How much frustration a ferromagnet on the maple-leaf lattice with the diameters of its hexagons survives, J = (−1, −1, J₃, −1)

Spins 1/2 sit on the infinite maple-leaf lattice with the diameters of its hexagons. Its 2D cell has six sites (A1 to A6), and A4(1,1) is A4 shifted by (1,1) cells. Each cell's 18 bonds form four symmetry classes:
class 1, J₁ = −1: A1–A3, A1–A6, A2–A4, A2–A5, A3–A6, A4–A5 (making triangles)
class 2, J₂ = −1: A1–A2, A3–A4(1,1), A5–A6(0,−1) (making dimers)
class 3, J₃ > 0: A1–A4(1,1), A1–A5, A2–A3(−1,−1), A2–A6, A3–A5(0,1), A4–A6(0,−1) (making hexagons)
class 4, J₄ = −1: A1–A2(1,0), A3–A4(1,2), A5–A6(1,0) (diameters, making dimers)
H = Σ J Sᵢ·Sⱼ counts each bond once, with ħ = 1. Bound J₃*, the largest J₃ at which the fully polarized state is a ground state.

Bounds, including the single magnon's threshold, are rounded outwards (lower ones down, upper ones up). Gaps and percentages come from the printed bounds, but the figure after “at least” is the exact difference, rounded down.

Let p₁, p₂, p₃, p₄ average the singlet projector Π = 1/4 − S·S by class. A cell's energy exceeds the polarized state's by 6p₁ + 3p₂ − 6J₃p₃ + 3p₄. Three spins obey aΠ₁₂ + bΠ₂₃ ≥ Π₁₃/(1/a + 1/b) for a, b > 0, like conductances in series. The path A1–A3–A4(1,1) spans a class-3 bond. Sharing each ferromagnetic coupling among that path's symmetry copies gives 1 to its one class-1 bond and 1/2 to its one class-2 bond. So J₃* ≥ 1/(1 + 2) = 1/3.

To test a magnon, tilt the spins by small angles proportional to u = 6, 6, 4, 4, 3, 3 on A1, A2, A3, A4, A5, A6, changing sign with each step along the second axis. A bond's Π is then proportional to (Δu)², and by class Σ(Δu)² is 2 × 1² + 2 × 2² + 2 × 3² = 28, 6² + 8² = 100, 2 × 3² + 2 × 7² + 2 × 10² = 316 and 0. So J₃* ≤ (28 + 100)/316 = 32/79 < 0.406.

Each of these optimized states lies below the polarized one for J₃ over its entry, by interval arithmetic.
state | J₃* ≤
one magnon, with Bloch phases (0°, 180°) per cell | 0.405
24 unentangled spins, repeated by (2,0) (0,2), with p₃ = 0.33 | 0.406
two 12-site clusters, repeated by (2,0) (0,2), with p₃ = 0.36 | 0.386
two 12-site clusters joined by five 4-site and one 3-site gate, repeated by (2,0) (0,2), with p₃ = 0.36 | 0.377
A search for compact bound states of two, three or four magnons found none that beats one magnon.

Spread the coefficients of 6p₁ + 3p₂ − 6J₃p₃ + 3p₄ over a cluster to make an operator W, perhaps with added terms whose weights cancel over equivalent places. If W ≥ 0, then summing its symmetry copies shows that no state lies below the polarized one, so J₃* ≥ J₃. Here are six of 49 clusters tried with tuned weights, each the best trade-off of bound and simplicity in its size range, except IV, picked as a weaker contrast:
I, a triangle with one of its ten neighbours: A1, A2, A5, A1(−1,0)
II, A1 with its six neighbours and one further site: A1, A4(1,1), A3, A6, A2, A5, A2(1,0), A6(1,0)
III, A1 with its six neighbours and four further sites: A1, A4(1,1), A3, A6, A2, A5, A2(1,0), A6(1,0), A3(0,−1), A2(1,1), A5(1,1)
IV, a class-1 triangle with six of its nine neighbours and three further sites: A1, A3, A6, A2, A5(0,1), A4(1,1), A5, A4(0,1), A2(1,1), A1(0,1), A6(1,0), A3(−1,−1)
V, a triangle with nine of its ten neighbours and one further site: A1, A2, A5, A4, A6, A6(0,−1), A3(0,−1), A4(1,1), A3, A2(1,0), A6(1,0), A3(−1,−1), A4(0,1)
VI, a class-2 bond with its eight neighbours and four further sites: A1, A2, A5, A6, A3, A4, A3(−1,−1), A4(1,1), A1(−1,0), A2(1,0), A3(0,−1), A4(0,1), A5(0,1), A6(0,−1)
The table has the best J₃ at which a search by Newton's method certified each, to 0.001, with the number of free weights in brackets.
cluster | sites | equal weights | tuned weights | added pair terms | added four-site terms | gap relative to 0.377 | seconds
I | 4 | 0.333 | none free | none free | none free | 12% | 0.1
II | 8 | 0.135 | 0.336 (9) | 0.340 (15) | 0.344 (36) | 8.8% | 1
III | 11 | 0.206 | 0.344 (17) | 0.349 (38) | not run | 7.4% | 11
IV | 12 | 0.176 | 0.343 (3) | 0.345 (6) | not run | 8.5% | 4
V | 13 | 0.170 | 0.349 (21) | 0.353 (55) | not run | 6.4% | 80
VI | 14 | 0.276 | 0.351 (10) | 0.354 (25) | not run | 6.1% | 16

At J₃ = 0.35, number the sites of VI from 1 to 14 and share out these weights evenly:
Π, class 1, total 6: 1.94 over 1–4, 2–3; 2 over 1–5, 2–6; 1.48 over 3–6, 4–5; 0.58 over 11–14, 12–13
Π, class 2, total 3: 1.11 over 1–2; 0.89 over 3–14, 4–13; 1 over 5–8, 6–7
Π, class 3, total −2.1: −0.84 over 1–3, 2–4; −0.69 over 1–8, 2–7; −0.16 over 3–11, 4–12; −0.41 over 5–13, 6–14; 0 over 9–12, 10–11
Π, class 4, total 3: 1.63 over 1–10, 2–9; 1.37 over 7–12, 8–11
Interval Cholesky factorization proves W ≥ 0.0025 outside the polarized multiplet, where it vanishes, so J₃* ≥ 0.35. The table's 0.351 comes from a separate certificate at that J₃, with the weights tuned to seven decimals.

The best lower bound is the table's entry for VI with added pair terms, whose certificate isn't printed. So 0.354 ≤ J₃* ≤ 0.377. Cluster VI closes 47% of the distance from 1/3 to 0.377. The softest single magnon found would put the threshold at 0.405, which the state of two 12-site clusters joined by five 4-site and one 3-site gate proves too high by at least 0.027.